A Schur complement for hard-core bosons on an open chain of four sites

The bonds ⟨ij⟩ are 1–2, 2–3, 3–4. N bosons, at most one to a site, have H = Σ [V nᵢnⱼ − t(bᵢ†bⱼ + bⱼ†bᵢ)]. Enclose the lowest eigenvalue E₀ for
  (a) N = 2; t = 1 on 2–3 and 2 elsewhere; V = −4 on 2–3 and 2 elsewhere
  (b) N = 2; t = 2; V = −1
  (c) N = 2; t = 3 on 2–3 and 2 elsewhere; V = 1 on 2–3 and −2 elsewhere

Bounds, including intermediate ones, are rounded outwards (lower ones down, upper ones up). Percentages come from the rounded numbers as printed.

(a) No off-diagonal element is positive, so by Perron–Frobenius some ground state is nonnegative and has every symmetry. Up to the site permutation (1 4)(2 3), the amplitudes (with their weights) are ψ₁ on 1100 (2), ψ₂ on 1010 (2), ψ₃ on 1001 (1), ψ₄ on 0110 (1). The weight w counts the configurations that share an amplitude. H is symmetric for the squared norm Σ wψ², and ⟨H⟩ = Σ wψ(Hψ)/Σ wψ². On the amplitudes, H acts as
  (Hψ)₁ = 2ψ₁ − ψ₂
  (Hψ)₂ = −ψ₁ − 2ψ₃ − 2ψ₄
  (Hψ)₃ = −4ψ₂
  (Hψ)₄ = −4ψ₂ − 4ψ₄

Single out ψ₄, which has the lowest diagonal entry. Call its index a, and write Hₐₖ for the coefficient of ψₖ in (Hψ)ₐ. The block Q of the other amplitudes has no positive off-diagonal element. So for any positive vector u, it exceeds the diagonal matrix of the ratios dₖ = (Qu)ₖ/uₖ by a sum of squares. Eliminating those amplitudes then proves H ≥ E, if E is below every dₖ and Σₖ HₐₖHₖₐ/(dₖ − E) ≤ Hₐₐ − E. With u = (1, …, 1) the ratios are 1, −3, −4, and E = −6.45 passes:
  8/(−3 + 6.45) ≤ 2.3189 ≤ −4 + 6.45 = 2.45.

With u = (2, 13, 9) the ratios are −9/2, −20/13, −52/9, and E = −5.86 passes:
  8/(−20/13 + 5.86) ≤ 1.8512 ≤ −4 + 5.86 = 1.86.

For an upper bound, ψ = (1, 7, 5, 15) has Hψ = (−5, −41, −28, −88) and ⟨H⟩ = (−10 − 574 − 140 − 1320)/(2 + 98 + 25 + 225) = −5.84. Second-order perturbation theory, Hₐₐ − Σₖ HₐₖHₖₐ/(Hₖₖ − Hₐₐ), gives −4 − 2 = −6, provably too low.

Hence −5.86 ≤ E₀ ≤ −5.84, a gap of 1.1% of the trial energy's depth below the best unsymmetrized configuration (at −4). Numerically (uncertified) E₀ ≈ −5.8415, so the lower bound has 93% of the slack.

(b) Now
  (Hψ)₁ = −ψ₁ − 2ψ₂
  (Hψ)₂ = −2ψ₁ − 2ψ₃ − 2ψ₄
  (Hψ)₃ = −4ψ₂
  (Hψ)₄ = −4ψ₂ − ψ₄

Single out ψ₁. With u = (18, 15, 19) the ratios are −34/9, −24/5, −91/19, and E = −4.83 passes:
  4/(−34/9 + 4.83) ≤ 3.8015 ≤ −1 + 4.83 = 3.83.

For an upper bound, ψ = (3, 6, 5, 6) has Hψ = (−15, −28, −24, −30) and ⟨H⟩ = (−90 − 336 − 120 − 180)/(18 + 72 + 25 + 36) = −726/151 ≤ −4.8079. Ignoring the degeneracy H₁₁ = H₄₄, second-order perturbation theory gives −1 − 4 = −5, provably too low.

Hence −4.83 ≤ E₀ ≤ −4.8079, a gap of 0.58% of the trial energy's depth below the best unsymmetrized configuration (at −1). Numerically E₀ ≈ −4.8113, so the lower bound has 85% of the slack.

(c) Now
  (Hψ)₁ = −2ψ₁ − 3ψ₂
  (Hψ)₂ = −3ψ₁ − 2ψ₃ − 2ψ₄
  (Hψ)₃ = −4ψ₂
  (Hψ)₄ = −4ψ₂ + ψ₄

Single out ψ₁. With u = (1, …, 1) the ratios are −4, −4, −3, and E = −6.2 passes:
  9/(−4 + 6.2) ≤ 4.0910 ≤ −2 + 6.2 = 4.2.

With u = (35, 26, 22) the ratios are −96/35, −70/13, −59/11, and E = −5.4 passes:
  9/(−96/35 + 5.4) ≤ 3.3871 ≤ −2 + 5.4 = 3.4.

For an upper bound, ψ = (7, 8, 6, 5) has Hψ = (−38, −43, −32, −27) and ⟨H⟩ = (−532 − 688 − 192 − 135)/(98 + 128 + 36 + 25) = −221/41 ≤ −5.3902. Second-order perturbation theory gives −2 − 9/2 = −6.5, provably too low.

Hence −5.4 ≤ E₀ ≤ −5.3902, a gap of 0.29% of the trial energy's depth below the best unsymmetrized configuration (at −2). Numerically E₀ ≈ −5.39047, so the lower bound has 97% of the slack.